Order of two Bloch levels at M in a tetragonal lattice with space group P4₂/nmc

A particle in the infinite continuum has H = −∇² + V, with

V = 0.3 C₁ + 0.5 C₂
C₁ = sin x sin 2z + sin y sin 2z
C₂ = cos 2x cos z − cos 2y cos z

The coordinates are the phases bᵢ·r of the cell's reciprocal basis, so ∇² = ∂x² + ∂y² + 0.25∂z², with energies in units of ħ²b₁²/2m. Reciprocal vectors G = (h, j, l) have integer entries, and |G|² = h² + j² + 0.25l².

At Bloch vector k = (1/2, 1/2, 0), sector A is odd under (x, y, z) → (x, −y + π, z) and (−y, x + π, −z + π). Sector B is even under (−x + π, y, z) and (−y + π, −x + π, z + π). Bound their lowest levels, E_A and E_B, and Δ = E_B − E_A.

Bounds are rounded outwards (lower ones down, upper ones up), and each term in a sum's upper bound is rounded up. Percentages, and bounds on Δ for this V, come from the printed numbers.

Term by term V ≥ −(0.3×2 + 0.5×2) = −1.6, and subdividing the cell proves V ≥ v = −1.16.

Sector A has symmetrized waves of kinetic energy 0.5, 0.75, 1.5, …, of which four are needed.

function | kinetic energy t | mean square
f₁ = cos(x/2 + y/2) + sin(x/2 − y/2) | 0.5 | 1
f₂ = [sin(3x/2 + y/2) − cos(3x/2 − y/2) + sin(x/2 + 3y/2) + cos(x/2 − 3y/2)] cos z | 2.75 | 1
f₃ = [sin(3x/2 + y/2) − cos(3x/2 − y/2) + sin(x/2 + 3y/2) + cos(x/2 − 3y/2)] sin 2z | 3.5 | 1
f₄ = [cos(5x/2 + y/2) + sin(5x/2 − y/2) − cos(x/2 + 5y/2) − sin(x/2 − 5y/2)] cos z | 6.75 | 1

C₁f₁ = (1/2) f₃
C₂f₁ = −(1/2) f₂ + (1/2) f₄
Vf₁ = −0.25 f₂ + 0.15 f₃ + 0.25 f₄

So f₁ has energy θ = 0.5, and squared couplings (after normalization) w₂ = 0.25² = 0.0625, w₃ = 0.15² = 0.0225 and w₄ = 0.25² = 0.0625. Orthogonal to f₁, H ≥ t + v ≥ 0.75 − 1.16 = −0.41. By the Schur complement, any E below −0.41 with Σ w/(t + v − E) ≤ θ − E is a lower bound. At E = −0.42 the sum is 0.0625/2.01 + 0.0225/2.76 + 0.0625/6.01 ≤ 0.032 + 0.009 + 0.011 = 0.052, and θ − E = 0.92, so E_A ≥ −0.42. Temple's inequality gives nothing from f₁, since −0.41, the bound on the sector's second level, doesn't exceed θ. V averages 0 in f₂, so f₁ + u f₂ has energy (0.5 − 0.5 u + 2.75 u²)/(1 + u²), and u = 0.11 gives E_A ≤ 0.48.

Sector B starts at t = 0.5, 1.5, 1.5, …, of which five are needed.

function | t | mean square
g₁ = sin(x/2 + y/2) + cos(x/2 − y/2) | 0.5 | 1
g₂ = sin(x/2 + y/2) sin 2z + cos(x/2 − y/2) sin 2z | 1.5 | 1/2
g₃ = [cos(3x/2 + y/2) − sin(3x/2 − y/2) − cos(x/2 + 3y/2) − sin(x/2 − 3y/2)] cos z | 2.75 | 1
g₄ = [cos(3x/2 + y/2) − sin(3x/2 − y/2) + cos(x/2 + 3y/2) + sin(x/2 − 3y/2)] sin 2z | 3.5 | 1
g₅ = [sin(5x/2 + y/2) + cos(5x/2 − y/2) − sin(x/2 + 5y/2) − cos(x/2 − 5y/2)] cos z | 6.75 | 1

C₁g₁ = g₂ − (1/2) g₄
C₂g₁ = (1/2) g₃ + (1/2) g₅
Vg₁ = 0.3 g₂ + 0.25 g₃ − 0.15 g₄ + 0.25 g₅

Here θ = 0.5, and w₂ = 0.3²/2 = 0.045, w₃ = 0.25² = 0.0625, w₄ = 0.15² = 0.0225 and w₅ = 0.25² = 0.0625. E must stay below 1.5 − 1.16 = 0.34. At E = 0.16 the sum is 0.045/0.18 + 0.0625/1.43 + 0.0225/2.18 + 0.0625/5.43 ≤ 0.250 + 0.044 + 0.011 + 0.012 = 0.317, and θ − E = 0.34, so E_B ≥ 0.16. Temple fails, as 0.34 ≤ θ. V averages 0 in g₂, so g₁ + u g₂ has energy (0.5 + 0.3 u + 0.75 u²)/(1 + 0.5 u²), and u = −0.29 gives E_B ≤ 0.46.

So far −0.32 ≤ Δ ≤ 0.88, which leaves the order open. Now let P project on a sector's n functions of least kinetic energy, listed above or not. Ritz's upper bound ignores the rest. Schur's lower bound keeps the couplings to them, but lowers V to −1.16 among them. Aronszajn's lowers W = V + 1.16 ≥ 0 to WP(PWP)⁻¹PW, and also bounds the second level, which Temple's inequality needs.

sector | n | Ritz (upper) | Schur | Aronszajn | Temple | (upper − best lower)/splitting | time
A | 1 | 0.50 | −0.42 | −0.42 | no bound | 2220% | 3 ms
A | 3 | 0.500 | 0.416 | 0.424 | −0.180 | 183% | 4 ms
A | 7 | 0.472 | 0.444 | 0.445 | 0.105 | 65% | 4 ms
A | 18 | 0.463 | 0.449 | 0.450 | 0.216 | 31% | 5 ms
A | 40 | 0.452254 | 0.452161 | 0.452162 | 0.448340 | 0.22% | 9 ms
A | 91 | 0.4521735 | 0.4521693 | 0.4521693 | 0.4518877 | 0.010% | 21 ms
A | 205 | 0.45216955 | 0.45216954 | 0.45216954 | 0.45216945 | 2.4×10⁻⁵% | 76 ms
B | 1 | 0.50 | 0.16 | 0.20 | no bound | 724% | 4 ms
B | 3 | 0.457 | 0.379 | 0.386 | 0.269 | 171% | 4 ms
B | 8 | 0.423 | 0.408 | 0.408 | 0.352 | 36% | 4 ms
B | 18 | 0.422 | 0.408 | 0.408 | 0.355 | 34% | 5 ms
B | 41 | 0.410808 | 0.410722 | 0.410723 | 0.409836 | 0.21% | 8 ms
B | 91 | 0.4107335 | 0.4107293 | 0.4107293 | 0.4106561 | 0.010% | 20 ms
B | 202 | 0.41072954 | 0.41072953 | 0.41072953 | 0.41072951 | 2.4×10⁻⁵% | 75 ms

Hence −0.04144002 ≤ Δ ≤ −0.04144000, and B is lower. Among all the levels at this k (uncertified), E_A is shared by bands 3 and 4 and E_B is shared by bands 1 and 2.

First-order perturbation theory gives Δ = 0, missing the splitting. Second order gives 0.5 − 0.0625/2.25 − 0.0225/3 − 0.0625/6.25 ≈ 0.45472 for A, which is provably too high, by about 6.2% of |Δ|. For B it gives 0.5 − 0.045/1 − 0.0625/2.25 − 0.0225/3 − 0.0625/6.25 ≈ 0.40972, which is provably too low, by about 2.4% of |Δ|.

With λV in place of V, the two unrounded second-order sums predict Δ ≈ −0.045 λ².

λ | predicted | certified Δ
−1 | −0.0450 | [−0.0415, −0.0414]
0.25 | −0.00281 | [−0.00280, −0.00279]
0.5 | −0.0113 | [−0.0111, −0.0110]
1 | −0.0450 | [−0.0415, −0.0414]
2 | −0.180 | [−0.131, −0.130]
4 | −0.720 | [−0.246, −0.245]